Confining the equilibrium size of ¹Σ⁺ in two electrons on charges 1, 1, 1/2 and 1/2 (line)

Two electrons move in the continuum around fixed point charges: X(1), X(2), X(3) and X(4) lie on a line in that order, with spacing R. In atomic units Ĥ = h₁ + h₂ + 1/r₁₂ + C/R, with h = −∇²/2 − 1/r_X(1) − 1/r_X(2) − (1/2)/r_X(3) − (1/2)/r_X(4). Here C/R is the centres' exact repulsion, so C is (1/4)/1 + (1/2)/1 + 1/1 + 2·(1/2)/2 + (1/2)/3 ≈ 2.417. The point group is C∞v, of whose rotations about the z axis only multiples of 45° are used to sort the states. E(R) is the lowest level in ¹Σ⁺ (totally symmetric). Where is its minimum, with the shape held fixed?

Bounds are rounded outwards (lower ones down, upper ones up), C is rounded down in the bound for small R, and each chord's constant term comes from its rounded slope. Gaps and percentages come from the printed numbers, and the gaps are rounded up.

At each size, h is replaced by certified lower bounds on its levels, and 1/r₁₂ by the smaller (Q r₁₂ Q)⁻¹ on a set Q of orbital pairs. That is Bazley's lower bound on E, and it also gives a ρ below the next level. A normalized ψ of K correlated Gaussians gives the upper bound λ, with residual r = (Ĥ − λ)ψ. For a shift c that makes Ĥ + c positive, (Ĥ − E)(Ĥ − ρ)/(Ĥ + c) ≥ 0. This weighted form of Temple's inequality puts E within the gap μ(ρ + c)/(ρ − λ) of λ, for a certified μ ≥ ⟨r|(Ĥ + c)⁻¹|r⟩, rounded up far enough to cover the rounding of λ. An uncertified scan with a small basis locates the well and guides the choice of sizes. At R = 1.75, where ρ = −0.717 and c = 3.52:

K | λ | weighted gap
8 | −1.029 | 0.0299·2.803/0.312 ≤ 0.269
16 | −1.0418 | 0.0101·2.803/0.3248 ≤ 0.0872
32 | −1.0453 | 0.00238·2.803/0.3283 ≤ 0.0204
64 | −1.04619 | 0.000342·2.803/0.32919 ≤ 0.00292
128 | −1.046303 | 3.45×10⁻⁵·2.803/0.329303 ≤ 0.000294
256 | −1.0463151 | 3.44×10⁻⁶·2.803/0.3293151 ≤ 0.0000293

The well's lowest upper bound is U = −1.0463151, at R = 1.75. Other sizes, each with its own c, can do with fewer Gaussians where they lie well above that:

R | Bazley | ρ | K | λ | weighted gap | best lower bound L | seconds
0.6 | −0.2207 | 0.827 | 8 | −0.164 | 0.0336·5.4/0.991 ≤ 0.184 | −0.2207 | 6.1
1.25 | −1.0203 | −0.508 | 64 | −0.99490 | 0.000299·3.259/0.48690 ≤ 0.00201 | −0.99691 | 8.3
1.58 | −1.0628 | −0.671 | 128 | −1.042379 | 3.40×10⁻⁵·2.9/0.371379 ≤ 0.000266 | −1.042645 | 14
1.695 | −1.0647 | −0.703 | 256 | −1.0459621 | 2.98×10⁻⁶·2.772/0.3429621 ≤ 0.0000241 | −1.0459862 | 31
1.728 | −1.0655 | −0.712 | 256 | −1.0462636 | 3.42×10⁻⁶·2.79/0.3342636 ≤ 0.0000286 | −1.0462922 | 28
1.75 | −1.0648 | −0.717 | 256 | −1.0463151 | 3.44×10⁻⁶·2.803/0.3293151 ≤ 0.0000293 | −1.0463444 | 35
1.77 | −1.0643 | −0.720 | 256 | −1.0462660 | 3.18×10⁻⁶·2.615/0.3262660 ≤ 0.0000255 | −1.0462915 | 28
1.805 | −1.0644 | −0.728 | 256 | −1.0459770 | 3.36×10⁻⁶·2.634/0.3179770 ≤ 0.0000279 | −1.0460049 | 28
1.92 | −1.0602 | −0.747 | 128 | −1.043492 | 3.49×10⁻⁵·2.695/0.296492 ≤ 0.000318 | −1.043810 | 13
2.3 | −1.0404 | −0.783 | 128 | −1.025808 | 3.59×10⁻⁵·2.487/0.242808 ≤ 0.000368 | −1.026176 | 13
3.4 | −0.9792 | −0.790 | 32 | −0.9709 | 0.00159·2.46/0.1809 ≤ 0.0217 | −0.9792 | 6.9
4.3 | −0.9614 | −0.771 | 16 | −0.9540 | 0.00431·2.527/0.1830 ≤ 0.0596 | −0.9614 | 4.6
4.7 | −0.9612 | −0.761 | 128 | −0.955227 | 7.73×10⁻⁶·2.565/0.194227 ≤ 0.000103 | −0.955330 | 11
5 | −0.9627 | −0.755 | 16 | −0.9545 | 0.00213·2.602/0.1995 ≤ 0.0278 | −0.9627 | 4.4
5.5 | −0.9616 | −0.739 | 8 | −0.9532 | 0.00745·2.662/0.2142 ≤ 0.0926 | −0.9616 | 5.7
7 | −0.9660 | −0.703 | 8 | −0.9614 | 0.00653·2.772/0.2584 ≤ 0.0701 | −0.9660 | 10
9 | −0.9730 | −0.760 | 8 | −0.9690 | 0.00636·2.792/0.2090 ≤ 0.0850 | −0.9730 | 21

Scaling lengths by R turns R²Ĥ into a kinetic energy plus R times a fixed potential, so R²E is concave and lies above its chords. Between sizes a and b, R²(E − U) is therefore at least its own chord less |U|(R − a)(b − R). Give each size with L > U the reach w = R√((L − U)/|U|), rounded down. By Cauchy–Schwarz, E stays above U between two sizes whose reaches add up to more than the step between them:

R | L − U | w | w + next w, against the step
0.6 | 0.8256151 | 0.532 | 0.803 > 0.65
1.25 | 0.0494051 | 0.271 | 0.3645 > 0.33
1.58 | 0.0036701 | 0.0935 | 0.1235 > 0.115
1.695 | 0.0003289 | 0.03 | 0.03808 > 0.033
1.728 | 0.0000229 | 0.00808 | —
1.75 | −0.0000293 | no reach | —
1.77 | 0.0000236 | 0.0084 | 0.0394 > 0.035
1.805 | 0.0003102 | 0.031 | 0.1249 > 0.115
1.92 | 0.0025051 | 0.0939 | 0.4129 > 0.38
2.3 | 0.0201391 | 0.319 | 1.18 > 1.1
3.4 | 0.0671151 | 0.861 | 2.081 > 0.9
4.3 | 0.0849151 | 1.22 | 2.6 > 0.4
4.7 | 0.0909851 | 1.38 | 2.79 > 0.3
5 | 0.0836151 | 1.41 | 2.97 > 0.5
5.5 | 0.0847151 | 1.56 | 3.49 > 1.5
7 | 0.0803151 | 1.93 | 4.31 > 2
9 | 0.0733151 | 2.38 | —

For small R, uniting the centres and dropping the electrons' repulsion (1s², charge 3) gives E ≥ −9 + 2.4166/R, which is at least −0.95 up to R = 0.3. Its reach there is 0.091, and 0.623 > 0.3 joins it to R = 0.6. Over R ≤ 9, then, E is lowest between R = 1.728 and 1.77 (±1.2%), which proves a local minimum. The chords there, rounded down to R²E ≥ 3.1765441 − 3.6462708R and 3.2265504 − 3.6748458R, keep E above −1.046365 and −1.046357, so that minimum is in [−1.046365, −1.0463151]. E is at least −0.955330 at R = 4.7 and down to −0.9690 or less at 9, so a barrier separates the well from the latter size. Scaling a trial function of kinetic energy T from its own size a gives E(R) ≤ T(a/R)² + (λ − T)(a/R). That is weakest between R = 5.5 and 7, where T = 0.9859 and 0.9948, and keeps E below −0.942 all the way. So the barrier is between 0.0909851 and 0.104365 high. The minimum is between 0.0463151 and 0.046365 below separated centres with one 1s electron on a charge 1 and one 1s electron on another charge 1 (−1/2 − 1/2 = −1), a depth known to ±0.054%. Other ways of breaking up, or of changing shape, may lie lower. Bazley's bounds alone first exceed U at R = 1.25 and 2.3, going outwards.